A parabolic quantum dot with Dresselhaus coupling in a magnetic field

An electron in the continuum plane has H = ½π² + 4.5r² + 1.25(σ_xπ_x − σ_yπ_y) + σ_z, with π = p + 1.25(−y, x) for a field B = 2.5, Pauli matrices σ and ħ = m = e = 1. Enclose E, the second level with J = L_z − σ_z/2 = −5/2.

Bounds, including intermediate ones, are rounded outwards (lower ones down, upper ones up). Relative gaps come from the printed numbers.

The Fock–Darwin frequencies are Ω = √(9 + 1.5625) = 3.25 and Ω ± B/2 = 4.5 and 2. With n₊ and n₋ circular quanta, L_z = n₊ − n₋ and the energy is 3.25 + 4.5n₊ + 2n₋ + σ_z. The coupling raises n₊ while turning ↓ to ↑, with the squared element (1.25·4.5)²(n₊ + 1)/3.25 = (2025/208)(n₊ + 1), and raises n₋ while turning ↑ to ↓, with (25/13)(n₋ + 1). The sector is a chain with energies aᵢ and bonds bᵢ from i to i + 1:
i | n₊, n₋, spin | aᵢ | bᵢ²
0 | 0, 2, ↑ | 8.25 | 75/13
1 | 0, 3, ↓ | 8.25 | 2025/208
2 | 1, 3, ↑ | 14.75 | 100/13
3 | 1, 4, ↓ | 14.75 | 2025/104
4 | 2, 4, ↑ | 21.25 | 125/13
5 | 2, 5, ↓ | 21.25 | 6075/208
6 | 3, 5, ↑ | 27.75 | 150/13
7 | 3, 6, ↓ | 27.75 | 2025/52
8 | 4, 6, ↑ | 34.25 | 175/13
9 | 4, 7, ↓ | 34.25 | 10125/208

Cutting the chain gives upper bounds. For lower bounds, Cauchy–Schwarz trades each bond b of the tail for shifts −w and −b²/w of its two sites. If the tail then stays above ε, there are at most as many levels below ε as negative pivots dᵢ = aᵢ − ε − bᵢ²/dᵢ₊₁.

Keep 4 sites, with w alternating between 1.9 and 1 from b₃ on. Site 4 becomes 21.25 − 1 − (2025/104)/1.9 ≥ 10.00, and site 5 becomes 21.25 − 1.9 − (125/13)/1 ≥ 9.73. Every two sites these rise by 1.4 and 4.6. At ε = 9.51:
  d₃ = 5.24 − 1.9 ≈ 3.34
  d₂ = 5.24 − (100/13)/3.34 ≈ 2.9369
  d₁ = −1.26 − (2025/208)/2.9369 ≈ −4.5749
  d₀ = −1.26 + (75/13)/4.5749 ≈ 0.0011
With one negative pivot, E ≥ 9.51. The plain cut at ε = 9.66 has
  d₃ = 5.09
  d₂ = 5.09 − (100/13)/5.09 ≈ 3.58
  d₁ = −1.41 − (2025/208)/3.58 ≈ −4.13
  d₀ = −1.41 + (75/13)/4.13 ≈ −0.013
With two negative pivots, E ≤ 9.66.

Keep 8 sites, with w alternating between 1.7 and 0.59 from b₇ on. Site 8 becomes 34.25 − 0.59 − (2025/52)/1.7 ≥ 10.752760, and site 9 becomes 34.25 − 1.7 − (175/13)/0.59 ≥ 9.733833. Every two sites these rise by 0.77 and 3.2. At ε = 9.521326:
  d₇ = 18.228674 − 1.7 ≈ 16.529
  d₆ = 18.228674 − (150/13)/16.529 ≈ 17.5306
  d₅ = 11.728674 − (6075/208)/17.5306 ≈ 10.0626
  d₄ = 11.728674 − (125/13)/10.0626 ≈ 10.77312
  d₃ = 5.228674 − (2025/104)/10.77312 ≈ 3.42129
  d₂ = 5.228674 − (100/13)/3.42129 ≈ 2.98031
  d₁ = −1.271326 − (2025/208)/2.98031 ≈ −4.5379583
  d₀ = −1.271326 + (75/13)/4.5379583 ≈ 0.0000014
With one negative pivot, E ≥ 9.521326. The plain cut at ε = 9.521338 has
  d₇ = 18.228662
  d₆ = 18.228662 − (150/13)/18.2287 ≈ 17.59568
  d₅ = 11.728662 − (6075/208)/17.59568 ≈ 10.068781
  d₄ = 11.728662 − (125/13)/10.068781 ≈ 10.7736919
  d₃ = 5.228662 − (2025/104)/10.7736919 ≈ 3.42137495
  d₂ = 5.228662 − (100/13)/3.42137495 ≈ 2.98035312
  d₁ = −1.271338 − (2025/208)/2.98035312 ≈ −4.53792304
  d₀ = −1.271338 + (75/13)/4.53792304 ≈ −0.00000071
With two negative pivots, E ≤ 9.521338.

In exact arithmetic, with gaps relative to the oscillator energy 3.25:
sites | first w | lower | upper | relative gap | seconds
2 | 3.1 | 8.8 | 10.7 | 0.58 | 0.04
3 | 2.5 | 9.47 | 9.86 | 0.12 | 0.04
4 | 1.9 | 9.51 | 9.66 | 0.046 | 0.04
5 | 0.96 | 9.521 | 9.538 | 0.0052 | 0.04
6 | 1.7 | 9.5212 | 9.5238 | 8.0e-4 | 0.04
8 | 1.7 | 9.521326 | 9.521338 | 3.7e-6 | 0.04
10 | 1.6 | 9.521327379 | 9.521327398 | 5.8e-9 | 0.05

The eigenstate's weights on sites 0 to 7 are about 0.5475, 0.1534, 0.1681, 0.1105, 0.0185, 0.0018, 1.7e-4 and 7.0e-6 (uncertified). They give ⟨σ_z⟩ ≈ 0.469.

The lowest level at six values of J:
J | without the coupling | lower | upper
3/2 | 6.75 | 4.46132 | 4.46133
1/2 | 2.25 | 0.95162 | 0.95163
−1/2 | 4.25 | 2.13622 | 2.13623
−3/2 | 6.25 | 3.62454 | 3.62455
−5/2 | 8.25 | 5.21651 | 5.21652
−7/2 | 10.25 | 6.86647 | 6.86648
Of these, J = 1/2 is the lowest. Any other J has n₊ ≥ 2 or n₋ ≥ 4, so its quanta carry at least 8. Completing squares with a share 0.5 of that energy absorbs the coupling, and leaves at least 3.25 + 0.5·8 + min(−1 − (225/104)/0.5, 1 − (25/26)/0.5) ≥ 1.923, so J = 1/2 is the ground state.